Ground-state bootstrap of a soft mode with two components

On the whole of ℝ², with ħ = 1, H = ½(p_x² + p_y²) + V and
  V = 2(x² + y²) + 0.25(x² + y²)² + x²y² + x + 0.5x².
Bound the ground energy E₀ on both sides.

Bounds, including derived ones, are rounded outwards (lower ones down, upper ones up). Widths and growth factors come from the printed numbers, and keep two significant digits.

Expanded, V = 0.25x⁴ + 1.5x²y² + 0.25y⁴ + 2.5x² + 2y² + x. The ground state is invariant under y → −y. The partial derivatives of V are
  V_x = x³ + 3xy² + 5x + 1
  V_y = 3x²y + y³ + 4y
Stationarity, ⟨[H, O]⟩ = 0, gives
  O = xp_x: ⟨p_x²⟩ = ⟨x⁴⟩ + 3⟨x²y²⟩ + 5⟨x²⟩ + ⟨x⟩
  O = yp_y: ⟨p_y²⟩ = 3⟨x²y²⟩ + ⟨y⁴⟩ + 4⟨y²⟩
  O = p_x: ⟨x³⟩ + 3⟨xy²⟩ + 5⟨x⟩ + 1 = 0
So E₀ = ⟨ε⟩, with ε = 0.75x⁴ + 4.5x²y² + 0.75y⁴ + 5x² + 4y² + 1.5x.

Every state has ⟨O†O⟩ ≥ 0, and the ground state also has ⟨O†[H, O]⟩ ≥ 0, as O cannot lower its energy. For O = ∂_x + W, with a polynomial W, these are ⟨P⟩ ≥ 0 and ⟨N⟩ ≥ 0, where
  P = xV_x + W² − W_x, N = ½V_xx − 2WV_x + 0.5|∇W|², and likewise in the other variables.

From below:
  O = ∂_x + 0.4 + 2.3x − 0.1x² − 0.1y²: P₁ = 1.01x⁴ + 3.02x²y² + 0.01y⁴ − 0.46x³ − 0.46xy² + 10.21x² − 0.08y² + 3.04x − 2.14
  O = ∂_y + 2.1y − 0.1xy: P₂ = 3.01x²y² + y⁴ − 0.42xy² + 8.41y² + 0.1x − 2.1
  ε − 0.5P₁ − 0.5P₂ = 0.245x⁴ + 1.485x²y² + 0.245y⁴ + 0.23x³ + 0.44xy² − 0.105x² − 0.165y² − 0.07x + 2.12
This equals 2.084 + Σ vᵀGv, where the positive pivots of G's Gaussian elimination show that it is a sum of squares:
  v = (y², x², x, 1), G = [0.245, 0.2325, 0.1, −0.09; 0.2325, 0.245, 0.115, −0.0837; 0.1, 0.115, 0.0624, −0.035; −0.09, −0.0837, −0.035, 0.036], pivots ≈ 0.25, 0.024, 0.0050, 0.0028
  v = (xy, y), G = [1.02, 0.12; 0.12, 0.015], pivots ≈ 1.0, 8.8×10⁻⁴
Hence E₀ ≥ 2.084.

From above:
  O = ∂_x + 2.6x: N₃ = −5.2x⁴ − 15.6x²y² − 24.5x² + 1.5y² − 5.2x + 5.88
  O = ∂_y + 2.4y: N₄ = −14.4x²y² − 4.8y⁴ + 1.5x² − 17.7y² + 4.88
  −ε − 0.21N₃ − 0.23N₄ + 0.08V_x = 0.342x⁴ + 2.088x²y² + 0.354y⁴ + 0.08x³ + 0.24xy² − 0.2x² − 0.244y² − 0.008x − 2.2772
This equals −2.327 + Σ vᵀGv:
  v = (y², x², x, 1), G = [0.354, 0.294, 0.02, −0.12645; 0.294, 0.342, 0.04, −0.11; 0.02, 0.04, 0.02, −0.004; −0.12645, −0.11, −0.004, 0.0498], pivots ≈ 0.35, 0.098, 0.013, 0.0030
  v = (xy, y), G = [1.5, 0.1; 0.1, 0.0089], pivots ≈ 1.5, 0.0022
Hence E₀ ≤ 2.327.

Give weight 1 to x and y and weight 2 to each momentum. Both conditions, for all O up to a total weight, and stationarity, for products of two such O, form a semidefinite program in the moments. Its least and greatest ⟨H⟩ bound E₀, and its duals are checked exactly. The width between the bounds is relative to the zero-point energy, E₀ − min V ≈ 2.28.

constraints | free moments | lower | upper | width | seconds
⟨V⟩ with position moments only | 8 | −0.0997 | none | — | 0.02
weight 2, without ⟨O†[H, O]⟩ ≥ 0 | 7 | 2.092 | none | — | 0.02
weight 2 (8 operators) | 10 | 2.092 | 2.31 | 0.096 | 0.04
weight 3 (16 operators) | 20 | 2.18276 | 2.1858 | 0.0013 | 0.07
weight 4 (30 operators) | 30 | 2.18292826 | 2.1829370 | 3.8×10⁻⁶ | 0.2
weight 5 (50 operators) | 48 | 2.18292843 | 2.18292845 | 8.8×10⁻⁹ | 0.7

Trial states give E₀ ≤ 2.1850 (Hartree product) and E₀ ≤ 2.18292845 (44 oscillator states a variable). The bootstrap's upper bound passes the first at weight 4.

With constraints left out at weight 3, each bound's distance from the opposite end of the best interval, [2.18292843, 2.18292845], grows by the factor in brackets:

restriction | lower | upper
momenta appear in no product | 2.1818 (×6.7) | 2.30 (×41)
no O above weight 2 mixes variables | 2.139 (×260) | 2.239 (×20)
⟨O†O⟩ only to weight 2 | 2.092 (×540) | 2.30 (×41)
no O of weight 3 acts on x | 2.118 (×390) | 2.266 (×29)
no O of weight 3 acts on y | 2.113 (×420) | 2.274 (×32)

The same constraints bound other means. The further columns are uncertified.

mean of | certified at weight 3 | a loose optimum at weight 2, without ⟨O†[H, O]⟩ ≥ 0 | Hartree product state
x | [−0.16109, −0.16030] | −0.16 | −0.16
x² | [0.22480, 0.22563] | 0.24 | 0.22
y² | [0.2169, 0.2180] | 0.24 | 0.22
x²y² | [0.0461, 0.0481] | 0.0058 | 0.049
x⁴ | [0.1481, 0.1514] | 0.13 | 0.15
p_x² | [1.2542, 1.2570] | 1.17 | 1.26

The covariance of x² and y² is in [−0.0031, −0.0006], so they are anticorrelated. O = y + 0.03xy − 0.06x²y − 0.02y³ has zero mean, ⟨O[H, O]⟩ ≤ 0.4703 and ⟨O²⟩ ≥ 0.2038, so E₁ − E₀ ≤ 2.308 (diagonalization gives 2.294). The harmonic approximation min V + ½Σω, with min V ≈ −0.100 and ω ≈ 2.03, 2.26, gives 2.045, which is provably too low.